Ranking 5 shapes of H₅⁴⁺

Shape I: Sites 1–5 are fixed in the xy plane at (0,1), (1,0), (3,0), (4,1) and (6,1), with x in units of 0.9 and y in units of 0.9√3.
Shape II: Sites 1–5 are fixed in the xy plane at (0,0), (0,1), (0,2), (1,1) and (2,1), in units of 1.8.
Shape III: Sites 1–5 are fixed at (0,0,1), (0,1,0), (0,2,1), (1,2,0) and (2,2,1), in units of 1.8/√2.
Shape IV: Sites 1–5 are fixed at (0,0,0), (0,1,1), (0,2,0), (1,1,0) and (2,1,1), in units of 1.8/√2.
Shape V: Sites 1–5 are fixed at (0,0,1), (1,1,1), (2,1,0), (3,1,1) and (4,2,1), in units of 1.8/√2.
Each site holds a proton. An electron in ℝ³ has H = −½Δ − Σ Zᵢ/rᵢ in atomic units, Zᵢ being the 5 charges and rᵢ its distances to them. How do I, II, III, IV and V rank by the ground energy E, and by E + U with the nuclear repulsion U?

Bounds are rounded outwards (lower ones down, upper ones up). Differences and the percentage come from the printed bounds.

First, each one's point group, its repulsion, and the upper bound from an atomic orbital exp(−Zᵢrᵢ) on the best site:
I (Cs): U = 4/1.8 + 3/√9.72 + 1/3.6 + 1/√22.68 + 1/5.4 is in [3.8574, 3.8575]. Site 3 feels the potential 2/1.8 + 2/3.12 ≈ 1.75, and gives E ≤ −2.16.
II (C₂v): U = 4/1.8 + 2/√6.48 + 2/3.6 + 2/√16.2 is in [4.0603, 4.0604]. Site 2 feels the potential 3/1.8 + 1/3.6 ≈ 1.94, and gives E ≤ −2.31.
III (Cs): U = 5/1.8 + 2/√6.48 + 2/√9.72 + 1/3.6 is in [4.4827, 4.4828]. Site 2 feels the potential 3/1.8 + 1/3.12 ≈ 1.99, and gives E ≤ −2.35.
IV (Cs): U = 6/1.8 + 2/√6.48 + 2/√9.72 is in [4.7605, 4.7606]. Site 4 feels the potential 4/1.8 ≈ 2.22, and gives E ≤ −2.55.
V (C₂): U = 4/1.8 + 1/√6.48 + 2/√9.72 + 2/√16.2 + 1/√32.4 is in [3.9291, 3.9292]. Site 3 is as in I.

By Lieb's monotonicity theorem, E can't fall if none of the 10 distances shrinks.
E(III) ≤ E(I): going from one to the other stretches R₁₃ from 2.55 to 3.12, R₁₄ from 3.12 to 3.6, R₁₅ from 3.6 to 5.4, R₂₄ from 1.8 to 3.12, R₂₅ from 3.12 to 4.76 and R₃₅ from 2.55 to 3.12.
E(III) ≤ E(V): going from one to the other stretches R₁₃ from 2.55 to 3.12, R₁₄ from 3.12 to 4.02, R₁₅ from 3.6 to 5.69, R₂₄ from 1.8 to 2.55, R₂₅ from 3.12 to 4.02 and R₃₅ from 2.55 to 3.12.
E(IV) ≤ E(I): going from one to the other stretches R₁₃ from 2.55 to 3.12, R₁₄ from 1.8 to 3.6, R₁₅ from 3.12 to 5.4, R₂₄ from 1.8 to 3.12 and R₂₅ from 2.55 to 4.76.
E(IV) ≤ E(II): going from one to the other stretches R₁₃ from 2.55 to 3.6, R₁₄ from 1.8 to 2.55, R₁₅ from 3.12 to 4.02, R₂₅ from 2.55 to 3.6, R₃₄ from 1.8 to 2.55 and R₃₅ from 3.12 to 4.02.
E(IV) ≤ E(V): going from one to the other stretches R₁₃ from 2.55 to 3.12, R₁₄ from 1.8 to 4.02, R₁₅ from 3.12 to 5.69, R₂₄ from 1.8 to 2.55 and R₂₅ from 2.55 to 4.02.

Write E = −k²/2. Relative to −½Δ + k²/2, each k/rᵢ has the eigenvalue 1/n on the nth shell of Sturmians (hydrogen orbitals with exponent k) about its site. Raising these to 1/(N+1) past shell N can only strengthen the attraction, and dropping them only weaken it, so finite matrices enclose E (Birman–Schwinger). The table has these enclosures, and how many of the 10 pairs they order.
N | I | II | III | IV | V | by E | by E+U | time
2 | [−3.00, −1.57] | [−3.04, −1.69] | [−3.12, −1.90] | [−3.19, −2.05] | [−3.02, −1.63] | 0 | 0 | 50 ms
4 | [−2.46, −2.17] | [−2.59, −2.38] | [−2.76, −2.62] | [−2.898, −2.805] | [−2.51, −2.23] | 7 | 6 | 60 ms
6 | [−2.400, −2.342] | [−2.550, −2.511] | [−2.736, −2.707] | [−2.881, −2.858] | [−2.458, −2.403] | 10 | 7 | 0.2 s
8 | [−2.390, −2.368] | [−2.543, −2.526] | [−2.730, −2.717] | [−2.876, −2.864] | [−2.448, −2.427] | 10 | 9 | 0.5 s
11 | [−2.3855, −2.3770] | [−2.5392, −2.5325] | [−2.7272, −2.7218] | [−2.8733, −2.8688] | [−2.4438, −2.4359] | 10 | 10 | 4.5 s

With the best bounds above, the differences in E are III − IV in [0.1416, 0.1515], II − III in [0.182, 0.195], V − II in [0.088, 0.104] and I − V in [0.050, 0.067]. So IV < III < II < V < I. The widest enclosure is 1.8% of the least difference between IV and I, 0.4833. The differences in E + U are V − I in [0.004, 0.022], II − V in [0.027, 0.043], III − II in [0.227, 0.240] and IV − III in [0.126, 0.137]. So I < V < II < III < IV.